Building the Kantorovich potential of four electrons on 13 sites of a honeycomb lattice

A finite lattice model has four electrons, at most one per site. Along two unit vectors at 60°, the sites are A (3,0), B (4,1), C (1,2), D (2,2), E (4,2), F (5,2), G (0,3), H (2,3), J (3,3), K (1,4), L (3,4), M (1,5), P (2,5):

     A
        B
   C D   E F
  G   H J
     K   L
      M P

The Coulomb pair energy 36/r is rounded to w = 36, 21, 18, 14, 12, 10, 10, 9, 8, 8 at squared distances r² = 1, 3, 4, 7, 9, 12, 13, 16, 19, 21. The mean occupations are ρ = A 0.2, B 0.5, C 0.2, D 0.2, E 0.9, F 0.5, G 0.1, H 0.2, J 0.4, K 0.2, L 0.2, M 0.2, P 0.2. A plan is a mixture of configurations (lists of occupied sites) with these means, and V is the least mean repulsion of any plan. No quantum state with these occupations has less.

The pair energies are
   B  C  D  E  F  G  H  J  K  L  M  P
A 21 18 21 14 10 12 14 12 10  9  8  8
B    14 21 36 21 10 18 21 12 14 10 10
C       36 12  9 36 21 14 18 10 12 10
D          18 12 21 36 21 21 14 14 12
E             36 10 21 36 14 21 12 14
F                 8 14 21 10 18 10 12
G                   18 12 21 10 14 10
H                      36 36 21 21 18
J                         21 36 18 21
K                            18 36 21
L                               21 36
M                                  36

Given any potential u on the sites, call a configuration's repulsion minus its sum of u its net energy. If c is the lowest of the 715 net energies, averaging gives V ≥ c + Σ u_i ρ_i. Start from u = 0. The lowest configuration is AFGP, so V ≥ c = 10 + 12 + 8 + 8 + 12 + 10 = 60.

If every lowest configuration has at most k electrons in a set S, but ρ(S) > k, raising u on S by δ gains δ(ρ(S) − k), until a fuller configuration ties. Each step scans many sets for an S with a large gain. It lists the configurations that are lowest, then one that ties with them soonest and its present net energy.
1. S = BDEFHJK has ρ = 2.9 but gets 1 from AFGP. AFGK has 2 there, at 71, so δ = 11. Now u = (0, 11, 0, 11, 11, 11, 0, 11, 11, 11, 0, 0, 0), c = 49, V ≥ 80.9.
2. S = BEJL has ρ = 2 but gets at most 1 from AFGK, AFGP, AFKP, BFGK, BFGP. BFGL has 2 there, at 81 − 11 − 11 = 59, so δ = 10. Now u = (0, 21, 0, 11, 21, 11, 0, 11, 21, 11, 10, 0, 0), c = 39, V ≥ 90.9.
3. S = EH has ρ = 1.1 but gets none from BFGK, BFGL, BFGP. AEKL has 1 there, at 86 − 21 − 11 − 10 = 44, so δ = 5. Now u = (0, 21, 0, 11, 26, 11, 0, 16, 21, 11, 10, 0, 0), c = 39, V ≥ 96.4.
4. S = CDEHJ has ρ = 1.9 but gets at most 1 from AEKL, BFGK, BFGL, BFGP. CEKL has 2 there, at 93 − 26 − 11 − 10 = 46, so δ = 7. Now u = (0, 21, 7, 18, 33, 11, 0, 23, 28, 11, 10, 0, 0), c = 32, V ≥ 102.7.
5. S = BDEFHM has ρ = 2.5 but gets 1 from AEKL, CEKL. AEGH has 2 there, at 89 − 33 − 23 = 33, so δ = 1. Now u = (0, 22, 7, 19, 34, 12, 0, 24, 28, 11, 10, 1, 0), c = 31, V ≥ 104.2.
6. S = EF has ρ = 1.4 but gets at most 1 from AEGH, AEHM, AEHP, AEKL, BCFJ, BCJM, BFGH, BFGJ, CEHL, CEHP, CEKL, DEGL. CEFK has 2 there, at 99 − 7 − 34 − 12 − 11 = 35, so δ = 4. Now u = (0, 22, 7, 19, 38, 16, 0, 24, 28, 11, 10, 1, 0), c = 27, V ≥ 105.8.
7. S = EJ has ρ = 1.3 but gets at most 1 from AEGH, AEHM, AEHP, AEKL, BCFJ, BFGH, BFGJ, CEFK, CEHL, CEHP, CEKL, DEFK, DEGL. AEGJ has 2 there, at 96 − 38 − 28 = 30, so δ = 3. Now u = (0, 22, 7, 19, 41, 16, 0, 24, 31, 11, 10, 1, 0), c = 24, V ≥ 106.7.
8. S = EFJLP has ρ = 2.2 but gets at most 2 from 15 configurations. CEJP has 3 there, at 107 − 7 − 41 − 31 = 28, so δ = 4. Now u = (0, 22, 7, 19, 45, 20, 0, 24, 35, 11, 14, 1, 4), c = 16, V ≥ 107.5.
9. S = BE has ρ = 1.4 but gets 1 from 15 configurations. BCEP has 2 there, at 96 − 22 − 7 − 45 − 4 = 18, so δ = 2. Now u = (0, 24, 7, 19, 47, 20, 0, 24, 35, 11, 14, 1, 4), c = 14, V ≥ 108.3.
10. S = BDEHJ has ρ = 2.2 but gets at most 2 from 16 configurations. BDEP has 3 there, at 111 − 24 − 19 − 47 − 4 = 17, so δ = 3. Now u = (0, 27, 7, 22, 50, 20, 0, 27, 38, 11, 14, 1, 4), c = 8, V ≥ 108.9.
11. S = ABEFLM has ρ = 2.5 but gets at most 2 from 17 configurations. AEHL has 3 there, at 100 − 50 − 27 − 14 = 9, so δ = 1. Now u = (1, 28, 7, 22, 51, 21, 0, 27, 38, 11, 15, 2, 4), c = 6, V ≥ 109.4.
12. S = ABEF has ρ = 2.1 but gets at most 2 from 16 configurations. AEFH has 3 there, at 109 − 1 − 51 − 21 − 27 = 9, so δ = 3. Now u = (4, 31, 7, 22, 54, 24, 0, 27, 38, 11, 15, 2, 4), c = 0, V ≥ 109.7.
13. S = BEFHJKLMP has ρ = 3.3 but gets at most 3 from AEFH, AEGJ, AEHL, AEHP, AEJK, BCEL, BCEP, BCFJ, BDEP, BFGJ, DEFK, DEFM, DEFP. BEHP has 4 there, at 117 − 31 − 54 − 27 − 4 = 1, so δ = 1. Now u = (4, 32, 7, 22, 55, 25, 0, 28, 39, 12, 16, 3, 5), c = −3, V ≥ 110.
14. S = ABEFJLMP has ρ = 3.1 but gets at most 3 from AEFH, AEHL, AEHP, AEJK, BCEL, BCEP, BCFJ, BDEP, BEHP, BFGJ, DEFK, DEFM, DEFP. AEJM has 4 there, at 100 − 4 − 55 − 39 − 3 = −1, so δ = 2. Now u = (6, 34, 7, 22, 57, 27, 0, 28, 41, 12, 18, 5, 7), c = −9, V ≥ 110.2.
15. S = CEFGHJKLMP has ρ = 3.1 but gets at most 3 from AEFH, AEHL, AEHP, AEJK, AEJM, BCEL, BCEP, BCFJ, BDEP, BEHP, BFGJ, DEFM, DEFP. CEFH has 4 there, at 113 − 7 − 57 − 27 − 28 = −6, so δ = 3. Now u = (6, 34, 10, 22, 60, 30, 3, 31, 44, 15, 21, 8, 10), c = −18, V ≥ 110.5.
16. S = BEFK has ρ = 2.1 but gets at most 2 from AEFH, AEHL, AEHP, AEJK, AEJM, BCEL, BCEP, BCFJ, BEHP, BFGJ, CEFH, CEJM, DEFM, DEFP. AEFK has 3 there, at 94 − 6 − 60 − 30 − 15 = −17, so δ = 1. Now u = (6, 35, 10, 22, 61, 31, 3, 31, 44, 16, 21, 8, 10), c = −20, V ≥ 110.6.
17. S = ABEFJLMP has ρ = 3.1 but gets at most 3 from AEFH, AEFK, AEJK, BCEL, BCEP, BCFJ, BEHP, BFGJ, BFJK, CEFH, DEFM, DEFP. AEJM has 4 there, at 100 − 6 − 61 − 44 − 8 = −19, so δ = 1. Now u = (7, 36, 10, 22, 62, 32, 3, 31, 45, 16, 22, 9, 11), c = −23, V ≥ 110.7.
18. S = CEFGHJKLMP has ρ = 3.1 but gets 3 from AEFH, AEFK, AEJK, AEJM, BCEL, BCEP, BCFJ, BEHP, BFGJ, BFJK, DEFM, DEFP. CEFH has 4 there, at 113 − 10 − 62 − 32 − 31 = −22, so δ = 1. Now u = (7, 36, 11, 22, 63, 33, 4, 32, 46, 17, 23, 10, 12), c = −26, V ≥ 110.8.

No set is short now, yet the lowest configurations still can't be mixed into ρ. Maximizing over all potentials at once, a linear program, gives u = (7, 40, 8, 21, 70, 37, 2, 31, 49, 16, 25, 10, 12), c = −36 and V ≥ 111.3. Its lowest configurations do yield a plan, which attains that bound:
probability | configuration | repulsion | sum of u
0.1 | AEFH | 14 + 10 + 14 + 36 + 21 + 14 = 109 | 145
0.1 | AEJM | 14 + 12 + 8 + 36 + 12 + 18 = 100 | 136
0.1 | BCEL | 14 + 36 + 14 + 12 + 10 + 21 = 107 | 143
0.1 | BEGJ | 36 + 10 + 21 + 10 + 36 + 12 = 125 | 161
0.1 | BEHP | 36 + 18 + 10 + 21 + 14 + 18 = 117 | 153
0.1 | BEKL | 36 + 12 + 14 + 14 + 21 + 18 = 115 | 151
0.1 | BFJK | 21 + 21 + 12 + 21 + 10 + 21 = 106 | 142
0.1 | CEFJ | 12 + 9 + 14 + 36 + 36 + 21 = 128 | 164
0.1 | DEFM | 18 + 12 + 14 + 36 + 12 + 10 = 102 | 138
0.1 | DEFP | 18 + 12 + 12 + 36 + 14 + 12 = 104 | 140
Hence V = 0.1·109 + 0.1·100 + 0.1·107 + 0.1·125 + 0.1·117 + 0.1·115 + 0.1·106 + 0.1·128 + 0.1·102 + 0.1·104 = 111.3, which is 33.57 below the mean field, Σ_{i<j} w_ij ρ_i ρ_j = 144.87. Relative to that 33.57, the gap was 153% initially, 26% after step 4, 8.9% after step 9, 3.3% after step 14 and 1.5% after step 18.